Counting the bound states of the well (2 + r)e^(−r)

In the continuum in three dimensions, H = −∇² + V(r) (ħ = 1, mass ½), with V(r) = −40(2 + r)e^(−r). For E = 0, −9 and −20, limit the number N(ℓ) of levels below E with angular momentum ℓ, and the total Σ(2ℓ + 1)N(ℓ).

Limits and their constants are rounded outwards to the digits shown (lower ones down, upper ones up), before being turned into whole counts. The tables' limits and the percentages come from the printed numbers.

In t = ln r, N(ℓ) counts the levels of −d²/dt² − q below −λ², where λ = ℓ + ½ and q = r²(E − V). At E = 0, q = 40r²(2 + r)e^(−r), which peaks at r ≈ 2.6. As q ≤ 92.41 ≤ 10.5², only ℓ ≤ 9 can count (Hardy). Each nodal interval needs its own share of ∫q₊^p dt, where q₊ = max(q, 0) (Bargmann for p = 1, otherwise Glaser–Martin–Grosse–Thirring):
∫q₊ dt = 160, times 1/2, gives N ≤ 80.00/λ
∫q₊² dt = 10200, times 3/16, gives N ≤ 1913/λ³
∫q₊⁴ dt = 973153125/16 ≈ 6.0822×10⁷, times 945/8192, gives N ≤ 7017000/λ⁷
∫√q₊ dt ≈ 24.667, times 2/π, gives N ≤ 15.71, as V is monotonic (Calogero–Cohn)
Solvable wells in t, with y ∝ r^b, give both limits. Morse's c + A(2y − y²) has ⌈(√A − √(λ² − c))/|b| − ½⌉ levels. Pöschl and Teller's c + Ay/(1 + y)² has ⌈(√(A + b²/4) − 2√(λ² − c))/b − ½⌉ levels. A negative count means none. Interval arithmetic proves:
(a) Aimed at ℓ = 6, y = √(r/2.6) allows q ≥ −240.93 + 330(2y − y²), so N ≥ ⌈35.831 − 2√(λ² + 240.93)⌉.
(b) Aimed at ℓ = 0, y = r/3 allows q ≥ −13.57 + 94(2y − y²), so N ≥ ⌈9.195 − √(λ² + 13.57)⌉.
(c) Aimed at ℓ = 6, y = (r/2.4)^(5/2) allows q ≤ 14.46 + 332y/(1 + y)², so N ≤ ⌈6.806 − 4√(λ² − 14.46)/5⌉ for λ² > 14.46.
(d) Aimed at ℓ = 0, y = (r/2.3)² allows q ≤ 0.02 + 396y/(1 + y)², so N ≤ ⌈9.463 − √(λ² − 0.02)⌉.
The table has the three integral limits that depend on λ, which are to be rounded down, and the lettered ones, which are to be rounded up. Then come the range that all the limits prove, Calogero and Cohn's included, and the true N from a validated node count.
ℓ | p=1 | p=2 | p=4 | (a) | (b) | (c) | (d) | proved | N
0 | 160 | 15400 | 899000000 | 4.77 | 5.47 | none | 8.99 | 6–9 | 8
1 | 53.4 | 567 | 411000 | 4.64 | 5.21 | none | 7.97 | 6–8 | 7
2 | 32.0 | 123 | 11500 | 4.38 | 4.74 | none | 6.97 | 5–7 | 6
3 | 22.9 | 44.7 | 1100 | 4.007 | 4.11 | none | 5.97 | 5–6 | 5
4 | 17.8 | 20.994 | 188 | 3.50 | 3.37 | 4.89 | 4.97 | 4–5 | 5
5 | 14.6 | 11.5 | 46.1 | 2.89 | 2.57 | 3.63 | 3.97 | 3–4 | 4
6 | 12.4 | 6.97 | 14.4 | 2.17 | 1.72 | 2.59 | 2.97 | 3 | 3
7 | 10.7 | 4.54 | 5.26 | 1.35 | 0.83 | 1.64 | 1.97 | 2 | 2
8 | 9.42 | 3.12 | 2.19 | 0.43 | −0.07 | 0.73 | 0.97 | 1 | 1
9 | 8.43 | 2.24 | 1.01 | −0.57 | −0.995 | −0.15 | −0.03 | 0 | 0
The total, 269, is bracketed by 6 + 18 + 25 + 35 + 36 + 33 + 39 + 30 + 17 = 239 and 9 + 24 + 35 + 42 + 45 + 44 + 39 + 30 + 17 = 285. For ℓ ≤ 9, Bargmann alone allows 1551, and all the integrals 687. Numerically, as λ rises from ½, N drops at λ ≈ 0.6562, 2.0400, 3.3264, 4.5502, 5.7290, 6.8733, 7.9902 and 9.0842. These have Σλ ≈ 40.2495 and Σλ³ ≈ 1912.30, which are 50% and 99.96% of their Lieb–Thirring limits, 80.00 and 1913.

At E = −9, q = 40r²(2 + r)e^(−r) − 9r², which peaks at r ≈ 1.8 and vanishes at 3.13. As q ≤ 52.28 ≤ 7.5², only ℓ ≤ 6 can count. The integrals are about 69.893, 2532.9, 4860000 and 14.3571, so N ≤ 34.95/λ, 475.0/λ³, 560700/λ⁷ and 9.15.
(a) Aimed at ℓ = 4, y = (r/1.8)^(5/4) allows q ≥ −10.44 + 62(2y − y²), so N ≥ ⌈5.799 − 4√(λ² + 10.44)/5⌉.
(b) Aimed at ℓ = 0, y = (r/1.9)^(3/2) allows q ≥ −0.78 + 49(2y − y²), so N ≥ ⌈25/6 − 2√(λ² + 0.78)/3⌉.
(c) Aimed at ℓ = 4, y = (r/1.6)³ allows q ≤ 8.28 + 192y/(1 + y)², so N ≤ ⌈4.146 − 2√(λ² − 8.28)/3⌉ for λ² > 8.28.
(d) Aimed at ℓ = 0, y = (r/1.3)^(5/2) allows q ≤ 0.24 + 280y/(1 + y)², so N ≤ ⌈6.212 − 4√(λ² − 0.24)/5⌉.
ℓ | p=1 | p=2 | p=4 | (a) | (b) | (c) | (d) | proved | N
0 | 69.9 | 3800 | 71800000 | 3.18 | 3.49 | none | 6.14 | 4–7 | 4
1 | 23.3 | 141 | 32900 | 2.94 | 3.006 | none | 5.08 | 4–6 | 4
2 | 13.98 | 30.4 | 919 | 2.53 | 2.39 | none | 4.26 | 3–5 | 3
3 | 9.99 | 11.1 | 87.2 | 1.98 | 1.76 | 2.82 | 3.44 | 2–3 | 3
4 | 7.77 | 5.22 | 15.1 | 1.36 | 1.10 | 1.84 | 2.64 | 2 | 2
5 | 6.36 | 2.86 | 3.69 | 0.69 | 0.45 | 1.03 | 1.83 | 1–2 | 1
6 | 5.38 | 1.73 | 1.15 | −0.01 | −0.21 | 0.27 | 1.03 | 0–1 | 1
The total, 94, is bracketed by 4 + 12 + 15 + 14 + 18 + 11 = 74 and 7 + 18 + 25 + 21 + 18 + 22 + 13 = 124.

At E = −20, q = 40r²(2 + r)e^(−r) − 20r², which peaks at r ≈ 1.3 and vanishes at 2.11. As q ≤ 27.01 ≤ 5.5², only ℓ ≤ 4 can count. The integrals are about 33.561, 621.54, 316050 and 9.7341, so N ≤ 16.79/λ, 116.6/λ³, 36460/λ⁷ and 6.20.
(a) Aimed at ℓ = 0, y = (r/1.3)^(3/2) allows q ≥ −1.12 + 26(2y − y²), so N ≥ ⌈2.899 − 2√(λ² + 1.12)/3⌉.
(b) Aimed at ℓ = 3, y = (r/1.2)⁴ allows q ≤ 9.1 + 80y/(1 + y)², so N ≤ ⌈1.792 − √(λ² − 9.1)/2⌉ for λ² > 9.1.
(c) Aimed at ℓ = 0, y = r^(5/2) allows q ≤ 0.15 + 132y/(1 + y)², so N ≤ ⌈4.123 − 4√(λ² − 0.15)/5⌉.
ℓ | p=1 | p=2 | p=4 | (a) | (b) | (c) | proved | N
0 | 33.6 | 933 | 4670000 | 2.11 | none | 3.88 | 3–4 | 3
1 | 11.2 | 34.6 | 2140 | 1.67 | none | 2.97 | 2–3 | 2
2 | 6.72 | 7.47 | 59.8 | 1.08 | none | 2.15 | 2–3 | 2
3 | 4.80 | 2.72 | 5.67 | 0.46 | 0.91 | 1.35 | 1 | 1
4 | 3.74 | 1.28 | 0.98 | −0.19 | 0.13 | 0.54 | 0 | 0
The total, 26, is bracketed by 3 + 6 + 10 + 7 = 26 and 4 + 9 + 15 + 7 = 35.